Two-electron density-matrix bounds for LiCH₂, (5e, 8o)

The model geometry is planar C2v, with these bond lengths in Å: Li–C 1.91; each C–H 1.11. Angle: H1–C–H2 105°. H is the Coulomb Hamiltonian of 5 electrons in the 8 natural orbitals of a ²B₁ CASSCF/cc-pVDZ solution, with 3 inner orbitals (3 a₁) kept full. This finite model is defined by its integrals in double precision, and its lower bounds say nothing about the continuum.

Orbitals (C2v labels; main atomic weights; outer means beyond the valence shells):
1 (a₁): σ(C–H); H 1s 45%, C 2p 39%
2 (b₂): σ(C–H); C 2p 53%, H 1s 47%
3 (b₁): C 2pπ
4 (a₁): σ*(C–H); H 1s 53%, C 2s 23%
5 (b₂): σ*(C–H); H 1s 50%, C 2p 43%
6 (b₂): outer
7 (b₁): partly outer C p
8 (a₁): outer

The determinant Φ with occupations |22100000⟩ and unpaired spins up lies at −46.3976 hartree. E is H's lowest doublet eigenvalue, in millihartree (mEh) from there, and −E will be called the correlation energy. How closely does each positivity condition bound E, and what does it forbid?

Energy bounds are rounded outwards (lower ones down, upper ones up). The gaps and percentages that follow come from the printed numbers, and are rounded down where marked ≥.

⟨H⟩ is linear in the one- and two-electron density matrices (the moments), so its minimum under conditions that every state obeys is a lower bound, here certified in interval arithmetic. The minimizing moments are called the optimum. With annihilators a, occupations n = a†a and their total N, ⟨B†B⟩ ≥ 0 for any linear combination B of monomials aa (D), a†a† (Q) or a†a (G). For aaa (T1) or a†aa (T2), the three-electron terms cancel in ⟨B†B + BB†⟩ ≥ 0. With S_z = S = 1/2, the sum rules are ⟨X(N↑ − 3)⟩ = ⟨X(N↓ − 2)⟩ = ⟨XS₊⟩ = 0 for X = 1 or a†a. They fix 3 ↑↑, 6 ↑↓ and 1 ↓↓ electron pairs, and 10, 30 and 15 hole pairs. The 840 distinct moments fill blocks of these sizes.
operators | A₁ | A₂ | B₁ | B₂
D, Q, ΔS_z = 0 | 22 | 12 | 12 | 18
D, Q, ΔS_z = ±1 | 7 | 6 | 6 | 9
G, ΔS_z = 0 | 44 | 24 | 24 | 36
G, ΔS_z = ±1 | 22 | 12 | 12 | 18
T1, ΔS_z = ±1/2 | 60 | 54 | 50 | 60
T1, ΔS_z = ±3/2 | 13 | 18 | 12 | 13
T2, ΔS_z = ±1/2 | 204 | 162 | 166 | 204
T2, ΔS_z = ±3/2 | 60 | 54 | 50 | 60

H couples Φ by V = 157 mEh to a function with occupations |11111000⟩ that lies Δ = 1947 above it, so those two alone reach about Δ/2 − √(V² + Δ²/4) = −13. Full CI (252 ²B₁ functions) gives a state Ψ with the leading weights |22100000⟩ 0.967, |11111000⟩ 0.0071, |20102000⟩ 0.0042, |02120000⟩ 0.0042, |12010010⟩ 0.0027, |21001010⟩ 0.0023 and occupations 1.972, 1.970, 0.993, 0.023, 0.020, 0.008, 0.007, 0.006. Ψ proves E ≤ −60.6468 and is numerically exact, so a lower bound's gap to that is its own slack. Among cheaper upper bounds, CISD (58 functions) gives −59.29, CISDT (154 functions) gives −59.63 and CISDTQ (233 functions) gives −60.6407, with excitations counted by orbital occupations.

In the ladder, Pauli caps each spin orbital at one electron. An eigenvalue is the least value of a condition's mean square over B with coefficients of norm 1, and the last column has those below −10⁻⁵ of the next two conditions, at each optimum.
conditions | E ≥ | gap | gap over −E | seconds | eigenvalues
D | −1233 | 1172.3532 | 1933% | 1.1 | Q −1.5, G −3.8
D+Pauli | −716 | 655.3532 | 1081% | 1 | Q −0.96, G −2.1
DQ | −205.9 | 145.2532 | 240% | 1.5 | G −0.42, T1 −0.12
DG | −66.26 | 5.6132 | 9.3% | 1.7 | Q −0.012, T1 −0.012
DQG | −65.20 | 4.5532 | 7.5% | 1.6 | T1 −0.0028, T2 −0.0043
DQG+T1 | −63.33 | 2.6832 | 4.4% | 2.0 | T2 −0.0021
DQG+T2 | −60.7382 | 0.0914 | 0.15% | 12 | T1 −0.00001
DQG+T1+T2 | −60.7370 | 0.0902 | 0.15% | 13 | –

D alone lets orbital 1 [σ(C–H)] hold 2.40 electrons, and Pauli closes 44% of the D gap.

The D+Pauli optimum violates Q, for example on orbitals 1, 2 [σ(C–H)]. Take B₁ = a†₂↑a†₂↓ and B₂ = a†₁↑a†₁↓.
rounded mean of | Ψ | D+Pauli
B₁†B₁ = (1−n₂↑)(1−n₂↓) = 1 − n₂↑ − n₂↓ + n₂↑n₂↓ | 0.008 | 0.492
B₂†B₂ = (1−n₁↑)(1−n₁↓) = 1 − n₁↑ − n₁↓ + n₁↑n₁↓ | 0.006 | 0.481
B₁†B₂ = a₂↓a₂↑a†₁↑a†₁↓ = a†₁↑a†₁↓a₂↓a₂↑ | 0.005 | −1.404
In the last column the cross term's size exceeds the Cauchy–Schwarz limit √(0.492×0.481) = 0.486. For B = B₁ + B₂, ⟨B†B⟩ = 0.492 + 0.481 − 2×1.404 = −1.835, against 0.024 in Ψ. In all, Q closes 78% of the D+Pauli gap. Imposing this 2×2 block alone gives E ≥ −551, or 32% of the gain from Q. All of Q on these 2 orbitals gives E ≥ −388, or 64% of that gain.

The DQ optimum violates G, for example on orbitals 1, 2 [σ(C–H)]. For B = a†₂↑a₁↑, B†B = n₁↑(1−n₂↑) = n₁↑ − n₁↑n₂↑ has the mean 0.014 in Ψ, but −0.023 in that optimum. In all, G closes 97% of the DQ gap. Imposing this inequality alone gives E ≥ −204.1, or 1.3% of the gain from G. All of G on these 2 orbitals gives E ≥ −202.4, or 2.5% of that gain.

The DG optimum violates Q, for example on orbitals 1, 2 [σ(C–H)] and 4, 5 [σ*(C–H)]. Take B₁ = a†₅↑a†₅↓, B₂ = a†₄↑a†₄↓, B₃ = a†₂↑a†₂↓ and B₄ = a†₁↑a†₁↓.
rounded mean of | Ψ | DG
B₁†B₁ = (1−n₅↑)(1−n₅↓) = 1 − n₅↑ − n₅↓ + n₅↑n₅↓ | 0.985 | 0.985
B₂†B₂ = (1−n₄↑)(1−n₄↓) = 1 − n₄↑ − n₄↓ + n₄↑n₄↓ | 0.982 | 0.984
B₃†B₃ = (1−n₂↑)(1−n₂↓) = 1 − n₂↑ − n₂↓ + n₂↑n₂↓ | 0.008 | 0.008
B₄†B₄ = (1−n₁↑)(1−n₁↓) = 1 − n₁↑ − n₁↓ + n₁↑n₁↓ | 0.006 | 0.008
B₁†B₂ = a₅↓a₅↑a†₄↑a†₄↓ = a†₄↑a†₄↓a₅↓a₅↑ | 0.004 | 0.006
B₁†B₃ = a₅↓a₅↑a†₂↑a†₂↓ = a†₂↑a†₂↓a₅↓a₅↑ | −0.065 | −0.080
B₁†B₄ = a₅↓a₅↑a†₁↑a†₁↓ = a†₁↑a†₁↓a₅↓a₅↑ | −0.022 | −0.028
B₂†B₃ = a₄↓a₄↑a†₂↑a†₂↓ = a†₂↑a†₂↓a₄↓a₄↑ | −0.036 | −0.042
B₂†B₄ = a₄↓a₄↑a†₁↑a†₁↓ = a†₁↑a†₁↓a₄↓a₄↑ | −0.065 | −0.081
B₃†B₄ = a₂↓a₂↑a†₁↑a†₁↓ = a†₁↑a†₁↓a₂↓a₂↑ | 0.005 | −0.001
For B = B₁ + B₂ + 7B₃ + 7B₄, the last column gives ⟨B†B⟩ = 0.985 + 0.984 + 49×0.008 + 49×0.008 + 2×0.006 − 14×0.080 − 14×0.028 − 14×0.042 − 14×0.081 − 98×0.001 = −0.567, against 0.519 in Ψ. In all, Q closes 19% of the DG gap. Imposing this 4×4 block alone gives E ≥ −66.08, or 17% of the gain from Q. All of Q on these 4 orbitals gives E ≥ −66.08, or 17% of that gain.

The DQG optimum violates T1, for example on orbitals 2 [σ(C–H)], 4, 5 [σ*(C–H)] and 6 [outer]. Take B₁ = a₆↓a₆↑a₅↑, B₂ = a₅↑a₄↓a₄↑ and B₃ = a₅↑a₂↓a₂↑ (braces are anticommutators).
rounded mean of | Ψ | DQG
{B₁†, B₁} = n₅↑n₆↑n₆↓ + (1−n₅↑)(1−n₆↑)(1−n₆↓) = 1 − n₅↑ − n₆↑ − n₆↓ + n₅↑n₆↑ + n₅↑n₆↓ + n₆↑n₆↓ | 0.9840 | 0.9858
{B₂†, B₂} = n₄↑n₄↓n₅↑ + (1−n₄↑)(1−n₄↓)(1−n₅↑) | 0.9760 | 0.9759
{B₃†, B₃} = n₂↑n₂↓n₅↑ + (1−n₂↑)(1−n₂↓)(1−n₅↑) | 0.0040 | 0.0020
{B₁†, B₂} = [n₅↑ + (1−n₅↑)]a†₆↑a†₆↓a₄↓a₄↑ = a†₆↑a†₆↓a₄↓a₄↑ | 0.0030 | 0.0040
{B₁†, B₃} = [n₅↑ + (1−n₅↑)]a†₆↑a†₆↓a₂↓a₂↑ = a†₆↑a†₆↓a₂↓a₂↑ | −0.0363 | −0.0414
{B₂†, B₃} = [n₅↑ + (1−n₅↑)]a†₄↑a†₄↓a₂↓a₂↑ = a†₄↑a†₄↓a₂↓a₂↑ | −0.0358 | −0.0315
For B = B₁ + B₂ + 21B₃, the last column gives ⟨B†B + BB†⟩ = 0.9858 + 0.9759 + 441×0.0020 + 2×0.0040 − 42×0.0414 − 42×0.0315 = −0.2101, against 0.7018 in Ψ. In all, T1 closes 41% of the DQG gap. Imposing this 3×3 block alone gives E ≥ −65.18, or 1.1% of the gain from T1. All of T1 on these 4 orbitals gives E ≥ −65.17, or 1.6% of that gain.

The DQG optimum violates T2, for example on orbitals 1, 2 [σ(C–H)] and 4, 5 [σ*(C–H)]. Take B₁ = a†₄↓a₄↑a₂↑ and B₂ = a†₅↓a₄↑a₁↑.
rounded mean of | Ψ | DQG
{B₁†, B₁} = n₂↑n₄↑(1−n₄↓) + (1−n₂↑)(1−n₄↑)n₄↓ = n₄↓ + n₂↑n₄↑ − n₂↑n₄↓ − n₄↑n₄↓ | 0.0066 | 0.0050
{B₂†, B₂} = n₁↑n₄↑(1−n₅↓) + (1−n₁↑)(1−n₄↑)n₅↓ | 0.0030 | 0.0002
{B₁†, B₂} = −[n₄↑ + (1−n₄↑)]a†₂↑a†₅↓a₄↓a₁↑ = −a†₂↑a†₅↓a₄↓a₁↑ | −0.0027 | −0.0024
In the last column the cross term's size exceeds the Cauchy–Schwarz limit √(0.0050×0.0002) = 0.0010. For B = B₁ + 2B₂, ⟨B†B + BB†⟩ = 0.0050 + 4×0.0002 − 4×0.0024 = −0.0038, against 0.0078 in Ψ. In all, T2 closes 98% of the DQG gap. Imposing this 2×2 block alone gives E ≥ −65.18, or 0.4% of the gain from T2. All of T2 on these 4 orbitals gives E ≥ −64.89, or 6.9% of that gain.

The DQG+T1 optimum violates T2, for example on orbitals 1, 2 [σ(C–H)], 3 [C 2pπ], 4 [σ*(C–H)] and 7 [partly outer C p]. Take B₁ = a†₄↓a₇↑a₁↑, B₂ = a†₂↓a₃↑a₂↑ and B₃ = a†₁↓a₃↑a₁↑, with {B₁†, B₂} = 0.
rounded mean of | Ψ | DQG+T1
{B₁†, B₁} = n₁↑(1−n₄↓)n₇↑ + (1−n₁↑)n₄↓(1−n₇↑) = n₄↓ − n₁↑n₄↓ + n₁↑n₇↑ − n₄↓n₇↑ | 0.00891 | 0.00972
{B₂†, B₂} = n₂↑(1−n₂↓)n₃↑ + (1−n₂↑)n₂↓(1−n₃↑) | 0.00640 | 0.00462
{B₃†, B₃} = n₁↑(1−n₁↓)n₃↑ + (1−n₁↑)n₁↓(1−n₃↑) | 0.00656 | 0.00378
{B₁†, B₃} = [n₁↑ + (1−n₁↑)]a†₁↓a†₇↑a₄↓a₃↑ = a†₁↓a†₇↑a₄↓a₃↑ | −0.00423 | −0.00416
{B₂†, B₃} = [n₃↑ + (1−n₃↑)]a†₁↓a†₂↑a₂↓a₁↑ = a†₁↓a†₂↑a₂↓a₁↑ | −0.00405 | −0.00348
For B = B₁ + 2B₂ + 3B₃, the last column gives ⟨B†B + BB†⟩ = 0.00972 + 4×0.00462 + 9×0.00378 − 6×0.00416 − 12×0.00348 = −0.00450, against 0.01957 in Ψ. In all, T2 closes 97% of the DQG+T1 gap. Imposing this 3×3 block alone gives E ≥ −63.31, or 0.8% of the gain from T2. All of T2 on these 5 orbitals gives E ≥ −63.24, or 3.5% of that gain.

The optima's moments, here and above, are uncertified. In this selection, n with no arrow counts both spins, and S is an orbital's spin.
rounded mean of | Ψ | DQG+T1+T2 | DQG+T1 | DQG | DQ
n₁ | 1.972 | 1.972 | 1.970 | 1.968 | 1.906
n₂ | 1.970 | 1.970 | 1.968 | 1.967 | 1.891
n₃ | 0.993 | 0.993 | 0.993 | 0.993 | 0.946
n₄ | 0.023 | 0.024 | 0.024 | 0.025 | 0.079
n₅ | 0.020 | 0.020 | 0.022 | 0.022 | 0.072
n₆ | 0.008 | 0.008 | 0.009 | 0.009 | 0.033
n₇ | 0.007 | 0.007 | 0.008 | 0.008 | 0.046
n₈ | 0.006 | 0.006 | 0.007 | 0.007 | 0.025
a†₄↑a†₄↓a₁↓a₁↑ | −0.065 | −0.065 | −0.072 | −0.075 | −0.182
a†₅↑a†₅↓a₂↓a₂↑ | −0.065 | −0.065 | −0.073 | −0.073 | −0.178
a†₆↑a†₆↓a₂↓a₂↑ | −0.036 | −0.036 | −0.043 | −0.041 | −0.095
S₁·S₂ | −0.006 | −0.006 | −0.005 | −0.004 | 0.007
S₄·S₅ | −0.005 | −0.005 | −0.005 | −0.006 | −0.006

So −60.7370 ≤ E ≤ −60.6468. CISD provably holds at least 59.29/65.20 ≥ 90.9% of the correlation energy by DQG, and 59.29/60.7370 ≥ 97.6% by DQG+T1+T2.